An exciton in one subband of a thick well in a magnetic field

The attraction v is the mean of 1/√(r² + z²) over a Gaussian separation z with standard deviation w = 0.25. In excitonic units the relative motion in the continuum plane has H = −½∇² + V, with V = −v + 0.125r² for equal masses and zero pseudomomentum in a field B = 1. Enclose E, the second level with angular momentum m = 1.

Bounds are rounded outwards (lower ones down, upper ones up), and coefficients so as to lower each tangent and raise the parabola. Gaps and percentages come from the printed numbers.

On radial functions, with measure r dr, H = −½(d²/dr² + (1/r)d/dr) + 0.5/r² + V. Near 0, v ≈ 3.192 ln(0.5298/r), and far out v ≈ 1/r − 0.03125/r³. Since V ≥ −1/r, the Coulomb level with one node, n = 5/2, gives E ≥ −1²/(2·2.5²) = −2/25. V is convex in 1/r, so it lies above its tangent at r = 2, 1.492 − 2.978/r. Hence E ≥ 1.492 − 2.978²/(2·2.5²) ≥ 0.782. V is concave in r², so it lies below the parabola −0.551 + 0.1501r² that touches at r = 2.7. Its frequency is ω = √0.3002, so E ≤ −0.551 + 4ω ≤ 1.641.

Some values, each from the unrounded v:
r | r·v | V | tangent | parabola
0.07 | 0.461 | −6.59 | −41.1 | −0.550
0.2 | 0.737 | −3.68 | −13.4 | −0.545
0.6 | 0.934 | −1.51 | −3.47 | −0.497
1 | 0.972 | −0.847 | −1.49 | −0.401
2 | 0.992 | 0.00378 | 0.00300 | 0.0494
4 | 0.998 | 1.75 | 0.748 | 1.85
6 | 0.999 | 4.33 | 0.996 | 4.85
10 | 1.00 | 12.4 | 1.19 | 14.5

Temple's E ≥ ⟨H⟩ − variance/(ρ − ⟨H⟩) needs a floor ρ under all but two levels of m = 1. The tangent at r = 2.5, with n = 7/2, gives 2.339 − 4.892²/(2·3.5²) ≥ 1.362, which is below E. Counting nodes in a staircase below V gives ρ = 2.46.

Lehmann's and Ritz's bounds from r (1 + αr)exp(−αr), with a geometric sequence of α chosen afresh in each row. The moments (uncertified) are Ritz's, and the variance is that of the mixture with the highest Temple bound. Gaps are relative to the last ⟨v⟩.
functions | first α | ratio | ⟨r⟩ | ⟨v⟩ | variance | lower | upper | gap/⟨v⟩ | seconds, given the α
2 | 1.4 | 1.3 | 2.55 | 0.629 | 0.35 | 1.18 | 1.58 | 0.69 | 0.02
3 | 1.7 | 1.2 | 2.51 | 0.584 | 0.13 | 1.35 | 1.49 | 0.24 | 0.02
4 | 2 | 1.2 | 2.39 | 0.596 | 0.068 | 1.404 | 1.458 | 0.093 | 0.02
6 | 0.9 | 1.3 | 2.43 | 0.582 | 0.024 | 1.428 | 1.448 | 0.034 | 0.03
9 | 1 | 1.2 | 2.42 | 0.581 | 0.0046 | 1.4415 | 1.4430 | 0.0026 | 0.04
13 | 0.9 | 1.2 | 2.42 | 0.581 | 3.1e-4 | 1.44256 | 1.44271 | 2.6e-4 | 0.06
18 | 1 | 1.2 | 2.42 | 0.581 | 1.5e-5 | 1.442677 | 1.442692 | 2.6e-5 | 0.07

So 1.442677 ≤ E ≤ 1.442692. Half of the variance comes from r < 2.7 with two functions, and from r < 5.8 with 18. Relative to ⟨v⟩, the earlier lower bounds fall short of the best upper one by 262% (Coulomb) and 114% (tangent).

Some low levels:
m, level | tangent | parabola | lower | upper
0, 1 | −1.418 | −0.354 | −0.97059 | −0.97049
1, 1 | 0.113 | 0.472 | 0.32229 | 0.32231
0, 2 | 0.113 | 1.0803 | 0.70324 | 0.70353
2, 1 | 0.782 | 1.0803 | 1.01193 | 1.01196
1, 2 | 0.782 | 1.641 | 1.44267 | 1.44270
0, 3 | 0.782 | 2.181 | 1.8472 | 1.8483
So 2p lies at least 0.38 below 2s.